Weighted cluster bounds for the attractive Hubbard model on the cross-linked ladder at n = 1

Spin-½ electrons move on an infinite one-dimensional lattice with sites A and B in each cell. Each cell's bonds, with the far end's cell offset in brackets, are of three types:
  α (legs): A–A(1), B–B(1), with t = 1
  β (rungs): A–B, with t = 0.5
  γ (diagonals): A–B(1), B–A(1), with t = −0.3
Each site has five bonds.

  H = −Σ_bonds t T_ij + Σ_sites U d_i,

with T_ij = Σ_σ (c†_iσ c_jσ + h.c.), n_i = n_i↑ + n_i↓ and d_i = n_i↑ n_i↓. Here U = −4. There is n = 1 electron per site, and e is the ground-state energy per site. How well do clusters of 2 to 8 sites, and stars, bound e from below?

Bounds are rounded outwards (lower ones down, upper ones up), and levels are rounded down unless marked “about”. Unless stated otherwise, gaps and percentages come from the printed numbers.

Single bonds. Sharing each site's terms equally among its bonds writes H − μ Σ n_i, with μ = −2, as a sum of two-site operators h.
  α, 2 per cell: h = −T_12 − 0.8(d_1 + d_2) + 0.4(n_1 + n_2). With N = 0 to 4 electrons the lowest levels are 0, −0.6, 0.4 − 0.4√26 ≥ −1.6397, −0.6 and 0.
  β, 1 per cell: h = −0.5 T_12 − 0.8(d_1 + d_2) + 0.4(n_1 + n_2). The levels are 0, −0.1, 0.4 − 0.2√29 ≥ −0.6771, −0.1 and 0.
  γ, 2 per cell: h = 0.3 T_12 − 0.8(d_1 + d_2) + 0.4(n_1 + n_2). The levels are 0, 0.1, 0.4 − 0.2√13 ≥ −0.3212, 0.1 and 0.
A cell has ⟨Σ n_i⟩ = 2, so e ≥ [2 × (−1.6397) − 0.6771 + 2 × (−0.3212) − 2 × 2]/2 ≥ −4.2995.

Stars. Give each site its own terms, with μ = −2, and half of each of its bonds. Its neighbours then enter through a single orbital 2, with hopping ½√(Σt²).
  Σt² = 2 × 1² + 0.5² + 2 × 0.3², so h = −√0.6075 T_12 − 4 d_1 + 2 n_1, with lowest levels 0, 1 − 0.05√643 ≥ −0.2679, 1 − 0.7√7 ≥ −0.8521, 1 − 0.05√643 ≥ −0.2679 and 0 for N = 0 to 4.
So e ≥ [2 × (−0.8521) − 2 × 2]/2 = −2.8521.

Upper bounds come from trial states. Uncorrelated sites, filled at random so as to minimize just the on-site terms, have energy −2. A BCS state (on-site pair amplitudes up to 0.38) gives e ≤ −2.5280. Matrix-product states of bond dimension 16, 40 and 100 give e ≤ −2.5855, −2.6011 and −2.6069. A gap is the distance from a lower bound to −2.6069, relative to the energy −2 + 2.6069 = 0.6069 gained over the uncorrelated sites.

Anderson's clusters. Averaging a ground state over the lattice's symmetries keeps its energy and gives equivalent terms equal means. All sites are equivalent. So if a cluster operator h has the same total coefficient, for each type of term, as one cell of H − μ Σ n_i, then 2e − 2μ = ⟨h⟩, which is at least the lowest level λ of h over all sectors of particle number and Sᶻ. Each bound has its own best μ, and a cluster's means refer to a mixture of the lowest states of h with the right density. The table gives the lower bound on e when each total is shared equally, and when the shares are optimized. Sites are named by position, so B1 is site B of cell 1.
row | sites | shape | bonds | largest sector | equal weights | optimized | gap | seconds
(a) | A0 B0 A1 | triangle | 1α 1β 1γ | 9 | −3.5275 | −3.3227 | 118% | <0.1
(b) | A0 B0 A1 B1 | complete graph | 2α 2β 2γ | 36 | −3.2435 | −3.2435 | 105% | <0.1
(c) | A0 B0 A1 B1 A2 | five triangles | 3α 2β 3γ | 100 | −2.9631 | −2.8018 | 32% | 0.2
(d) | A0 B0 A1 B1 A2 B2 | eight triangles | 4α 3β 4γ | 400 | −2.8569 | −2.7748 | 28% | 0.3
(e) | A0 B0 A1 B1 A2 B2 A3 | nine triangles | 5α 3β 5γ | 1225 | −2.8235 | −2.7279 | 20% | 2
(f) | A0 B0 A1 B1 A2 B2 A3 B3 | twelve triangles | 6α 4β 6γ | 4900 | −2.7980 | −2.7023 | 16% | 4
Optimized, (d) with 6 sites beats every equal-weight row.

Number the sites as listed, from 1. Row (a) has bonds α 13, β 12, γ 23. Its optimized weights, at μ = −3.25, round to
  h = −2 T_13 − 0.5 T_12 + 0.6 T_23 − 3.01 d_1 + 0.02 d_2 − 5.01 d_3 + 2.66 n_1 + 0.14 n_2 + 3.7 n_3.
With 0, 1, 2, … electrons the lowest levels are about 0.00, 0.02, −0.147, −0.144, −0.144, 3.37, 5.00. The proved minimum gives e ≥ [−0.1474 − 3.25 × 2]/2 = −3.3237. A separate certificate, not shown, has less rounded coefficients, and its own minimum over all particle numbers gives −3.3227.

Row (c) has bonds α 13 24 35, β 12 34, γ 14 23 45. Its optimized weights, at μ = −2.17, round to
  h = −T_13 − 0.07 T_24 − 0.93 T_35 − 0.09 T_12 − 0.41 T_34 + 0.18 T_14 + 0.29 T_23 + 0.13 T_45 − 0.68 d_1 − 0.03 d_2 − 6.62 d_3 + 0.03 d_4 − 0.7 d_5 + 0.44 n_1 + 0.05 n_2 + 3.46 n_3 + 0.1 n_4 + 0.29 n_5.
The levels are about 0.00, −0.19, −1.236, −1.249, −1.263, −1.266, −1.266, −1.220, −1.218, 0.06, 0.68. The proved minimum gives e ≥ [−1.2664 − 2.17 × 2]/2 = −2.8032. A separate certificate with less rounded coefficients gives −2.8018.

Row (d) has bonds α 13 24 35 46, β 12 34 56, γ 14 23 36 45. Its optimized weights, at μ = −2.07, round to
  h = −2(T_13 + T_24 + T_35 + T_46)/4 − 0.07(T_12 + T_56)/2 − 0.43 T_34 + 0.6(T_14 + T_23 + T_36 + T_45)/4 − 1.36(d_1 + d_2 + d_5 + d_6)/4 − 6.64(d_3 + d_4)/2 + 0.67(n_1 + n_2 + n_5 + n_6)/4 + 3.47(n_3 + n_4)/2.
The levels are about 0.00, −0.16, −0.71, −0.80, −1.378, −1.32, −1.410, −1.32, −1.392, −1.07, −1.02, −0.12, 0.28. The proved minimum gives e ≥ [−1.4097 − 2.07 × 2]/2 ≥ −2.7749. A separate certificate with less rounded coefficients gives −2.7748.

Row (f) has bonds α 13 24 35 46 57 68, β 12 34 56 78, γ 14 23 36 45 58 67. In its certificate, at μ = −2.1, h is the sum over rows of the coefficient times the average of the operators.
operators | equal share | mean at equal shares (uncertified) | optimized coefficient, rounded
T_ij on α bonds, total −2:
  T_13, T_24, T_57, T_68 | 2/3 | 1.42 | −1.01
  T_35, T_46 | 1/3 | 0.77 | −0.99
T_ij on β bonds, total −0.5:
  T_12, T_78 | 1/2 | 0.11 | −0.12
  T_34, T_56 | 1/2 | 0.09 | −0.38
T_ij on γ bonds, total 0.6:
  T_14, T_23, T_58, T_67 | 2/3 | −0.04 | 0.3
  T_36, T_45 | 1/3 | −0.05 | 0.3
d_i, total −8:
  d_1, d_2, d_7, d_8 | 1/2 | 0.40 | −0.53
  d_3, d_4, d_5, d_6 | 1/2 | 0.38 | −7.47
n_i, total 4.2:
  n_1, n_2, n_7, n_8 | 1/2 | 0.99 | 0.31
  n_3, n_4, n_5, n_6 | 1/2 | 1.01 | 3.89
The levels are about 0.00, −0.05, −0.52, −0.57, −1.02, −1.05, −1.15, −1.14, −1.205, −1.166, −1.198, −1.02, −0.93, −0.70, −0.59, 0.10, 0.40. The proved minimum gives e ≥ [−1.2047 − 2.1 × 2]/2 ≥ −2.7024. A separate certificate with less rounded coefficients gives −2.7023. Equal weights let ⟨T_13⟩ exceed ⟨T_35⟩ by 0.65, and the optimum brings both to about 1.11.

Reweighting (f) gains 0.0957, or 50% of its gap at equal weights. By the unrounded bounds of separate runs, reweighting only T_ij gives 28% of that gain, only d_i gives under 1% and only n_i gives under 1%. Reweighting all but T_ij gives 20%, all but d_i gives 28% and all but n_i gives 28%.

The gap 0.0954 of (f) splits among the terms of H by the difference of their uncertified means:
term | coefficient per site | mean in the bound | in the best trial state | part of the gap
T_ij on α bonds | −1 | 1.1093 | 0.9256 | 0.1837
T_ij on β bonds | −0.25 | 0.1657 | 0.2594 | −0.0234
T_ij on γ bonds | 0.3 | −0.0460 | −0.0597 | −0.0041
d_i | −4 | 0.3844 | 0.3996 | −0.0608

Result: −2.7023 ≤ e ≤ −2.6069, a gap of 16%. The lower bound comes from the separate certificate for row (f). The best mean-field energy found, −2.5280, is too high by 0.0789 to 0.1743.